Two equal rooms joined by one door

The hard box 0 < x < 16, 0 < y < 11 has a thin hard wall at x = 8, open for 1 < y < 4. Bound the lowest levels of the continuum −∇².

Bounds, including those on the lowest level's shift, are rounded outwards (lower ones down, upper ones up). Gaps and the shift come from the printed numbers.

Without the wall, the first levels are 377π²/30976 = 0.1201 and 185π²/7744 = 0.23578. With the door shut, the first is 185π²/7744 = 0.23578. At energy E, the mode sin qy with q = mπ/11 has κ = √(q² − E), and with unit value at the wall and zero at both ends, its slope drops there by D = 2κ coth 8κ.

Weinstein's method lowers the levels by relaxing ψ = 0 on the wall to the single condition ∫gψ dy = 0. Take g = 1 on (0, 0.75), 5 on (0.75, 1), 12 on (4, 4.25) and 2 on (4.25, 11), so that G = ∫g sin qy dy = [1 + 4 cos(3q/4) − 5 cos(q) + 12 cos(4q) − 10 cos(17q/4) − 2 cos(11q)]/q. At E = 0.216:

m | κ | D | G | G²/D ≤
1 | 0.36665i | −3.468 | 12.610 | −45.85
2 | 0.33207 | 0.6707 | −3.271 | 15.96
3 | 0.7198 | 1.440 | 0.223 | 0.04
4 | 1.0436 | 2.087 | −3.141 | 4.73
5 | 1.350 | 2.700 | 3.172 | 3.73
6 | 1.6494 | 3.299 | 3.225 | 3.16
7 | 1.9444 | 3.889 | 4.826 | 5.99
8 | 2.237 | 4.474 | −0.094 | 0.01
9 | 2.528 | 5.056 | −0.520 | 0.06
10 | 2.818 | 5.636 | −0.867 | 0.14

The later terms add at most 11.07, for a total of at most −0.96. A negative total means that the constraint removes the one level below E, so λ₁ ≥ 0.216. From above, let ψ solve −∇²ψ = Eψ in each room. Across the door it is piecewise linear, with 0 at the ends and 4 at 1.5, 6 at 2.5 and 5 at 3.5. Its transform is F = [−8 sin(q) + 6 sin(3q/2) + 3 sin(5q/2) + 9 sin(7q/2) − 10 sin(4q)]/q². At E = 0.225:

m | κ | D | F | F²D ≤
1 | 0.378726i | −6.748 | 8.314 | −466.4
2 | 0.3182 | 0.6443 | 11.671 | 87.8
3 | 0.7135 | 1.427 | 8.627 | 106.3
4 | 1.0393 | 2.079 | 1.995 | 8.3
5 | 1.347 | 2.694 | −3.603 | 35.0
6 | 1.6466 | 3.293 | −5.226 | 90.0
7 | 1.942 | 3.884 | −3.329 | 43.1
8 | 2.235 | 4.470 | −0.626 | 1.8
9 | 2.526 | 5.052 | 0.525 | 1.4
10 | 2.8163 | 5.633 | −0.149 | 0.2

The later terms add at most 73.2, for a total of at most −19.3. This has the sign of ∫|∇ψ|² − Eψ², so λ₁ ≤ 0.225. With several functions of each kind the sums become matrices, whose negative eigenvalues count the levels. The first row below starts afresh, with a constant g on each piece of wall and a single hat function in each door, and later rows subdivide these, most finely near the wall's tips. Levels that the first row already fixes to within 0.05% are left out.

functions g, ψ | λ₁ | λ₃ | λ₅ | λ₁'s gap/shift | time
2, 1 | 0.205 to 0.228 | 0.387 to 0.459 | 0.587 to 0.652 | 187% | 0.1 s
7, 5 | 0.2221 to 0.2241 | 0.4423 to 0.4510 | 0.6289 to 0.6365 | 16% | 0.2 s
14, 11 | 0.22322 to 0.22359 | 0.4485 to 0.4499 | 0.6326 to 0.6344 | 3.0% | 0.2 s
29, 23 | 0.223418 to 0.223454 | 0.4493 to 0.4495 | 0.6334 to 0.6337 | 0.29% | 0.4 s

The shift of λ₁ from the shut room is 0.01232 to 0.01237, and the table divides by the first. This shift is also the splitting from the lowest odd state, since that ignores the door.